Bottom of the lowest band, from local energies, in a hexagonal lattice with space group P312

A particle in the infinite continuum has H = −∇² + V, where

V = 0.1 C₁ − 0.05 C₂
C₁ = sin x − sin y − sin(x − y)
C₂ = cos(2x − y + z) + cos(x − 2y − z) + cos(x + y − z)

The coordinates are the phases bᵢ·r of the cell's reciprocal basis, so ∇² = ∂x² + ∂x∂y + ∂y² + 0.5∂z², with energies in units of ħ²b₁²/2m. Reciprocal vectors G = (h, j, l) have integer entries, and |G|² = h² + hj + j² + 0.5l². Bound the least energy E₀, which is measured from V's mean.

Bounds and percentage ranges are rounded outwards (lower limits down, upper ones up). Percentages come from the printed numbers.

Term by term V ≥ −(0.1×3 + 0.05×3) = −0.45, and subdividing the cell proves V ≥ v = −0.41. To improve on E₀ ≥ −0.41, write H = (∇ + ∇S)†·(∇ + ∇S) + ε, with S real and periodic. Here ε = V + ∇²S − |∇S|² is the local energy of exp(−S). The first term is nonnegative and annihilates exp(−S), so min ε ≤ E₀ ≤ max ε (Barta).

Build S from C₁ and C₂. Each symmetrized wave C below has −∇²C = tC, so its coefficient in ∇Cᵢ·∇Cⱼ is that in CᵢCⱼ times (tᵢ + tⱼ − t)/2.

wave | t | size at most
C₁ | 1 | 3
C₂ | 3.5 | 3
C₃ = cos x + cos y + cos(x − y) | 1 | 3
C₄ = [sin x − sin y − sin(x − y)] cos z | 1.5 | 3
C₅ = cos(2x − y) + cos(x − 2y) + cos(x + y) | 3 | 3
C₆ = cos 2x + cos 2y + cos(2x − 2y) | 4 | 3
C₇ = [sin 2x − sin 2y − sin(2x − 2y)] cos z | 4.5 | 3
C₈ = cos(2x − y − 2z) + cos(x − 2y + 2z) + cos(x + y + 2z) | 5 | 3
C₉ = sin(3x − 2y + z) − sin(3x − y + z) + sin(2x − 3y − z) − sin(2x + y − z) − sin(x − 3y − z) + sin(x + 2y − z) | 7.5 | 6
C₁₀ = cos 3x + cos 3y + cos(3x − 3y) | 9 | 3
C₁₁ = cos(4x − 2y + 2z) + cos(2x − 4y − 2z) + cos(2x + 2y − 2z) | 14 | 3

C₁² = 3/2 − C₃ + C₅ − (1/2) C₆, so |∇C₁|² = 3/2 − (1/2) C₃ − (1/2) C₅ + (1/2) C₆
C₁C₂ = C₄ − C₇ − (1/2) C₉, so ∇C₁·∇C₂ = (3/2) C₄ + (3/4) C₉
C₂² = 3/2 + C₈ + C₁₀ + (1/2) C₁₁, so |∇C₂|² = 21/4 + C₈ − C₁₀ − (7/4) C₁₁

For S = s₁C₁ + s₂C₂, ε has mean −1.5 s₁² − 5.25 s₂², and its terms include C₁ times 0.1 − s₁ and C₂ times −0.05 − 3.5 s₂.

The coefficients 0.1 and −1/70 would make ∇²S cancel V. Tuned for a term-by-term estimate, S = 0.1 C₁ − 0.014 C₂ gives
ε = −0.016029 − 0.001 C₂ + 0.005 C₃ + 0.0042 C₄ + 0.005 C₅ − 0.005 C₆ − 0.000196 C₈ + 0.0021 C₉ + 0.000196 C₁₀ + 0.000343 C₁₁.
The waves add up to at most 0.07541 in size, so E₀ ≥ −0.0915.

Tuned for the true minimum, S = 0.096 C₁ − 0.013 C₂ gives
ε = −0.01471125 + 0.004 C₁ − 0.0045 C₂ + 0.004608 C₃ + 0.003744 C₄ + 0.004608 C₅ − 0.004608 C₆ − 0.000169 C₈ + 0.001872 C₉ + 0.000169 C₁₀ + 0.00029575 C₁₁.
At (0, π, π), ε ≈ −0.0414, and subdivision proves −0.0451 ≤ ε ≤ 0.024 everywhere.

Since min ε is concave in S, it can be maximized numerically, and then proved by subdivision. The listed waves join S in order of their terms' sizes in the last ε above. The shortfall is measured from the upper end of −0.016066 ≤ E₀ ≤ −0.016065, which Ritz's method and a Schur complement give in 479 fully symmetric functions (the ground state is positive, so it has that symmetry).

waves in S | rounded coefficients of C₁, C₂ | E₀ ≥ | relative shortfall | time
C₁ and C₂ | 0.097, −0.013 | −0.0444 | 176% | 35 ms
+ C₃, C₅ | 0.099, −0.014 | −0.0351 | 118% | 82 ms
+ C₄, C₆, C₉ | 0.100, −0.014 | −0.0189 | 18% | 0.2 s
+ C₇, C₈, C₁₀, C₁₁ | 0.100, −0.014 | −0.0183 | 14% | 1.4 s
+ 11 more from the previous row's ε | 0.099, −0.014 | −0.0173 | 7.7% | 3.4 s
+ 22 more from the previous row's ε | 0.099, −0.014 | −0.01689 | 5.1% | 1.4 s

The dual of the first row minimizes the energy over densities subject only to the uncertainty relation ⟨−∇²⟩ ≥ (1/4) ⟨C₁⟩²/⟨3/2 − (1/2) C₃ − (1/2) C₅ + (1/2) C₆⟩ and those for other mixtures of C₁ and C₂. These means are uncertified:

mean of | relaxed density | ground state
C₁ | −0.73 | −0.30
C₂ | 0.25 | 0.04
−∇² | 0.041 | 0.016

Second-order perturbation theory gives −0.1²×(3/2)/1 − 0.05²×(3/2)/3.5 ≈ −0.01607143, which is provably too low, by 0.033% to 0.041% of |E₀|.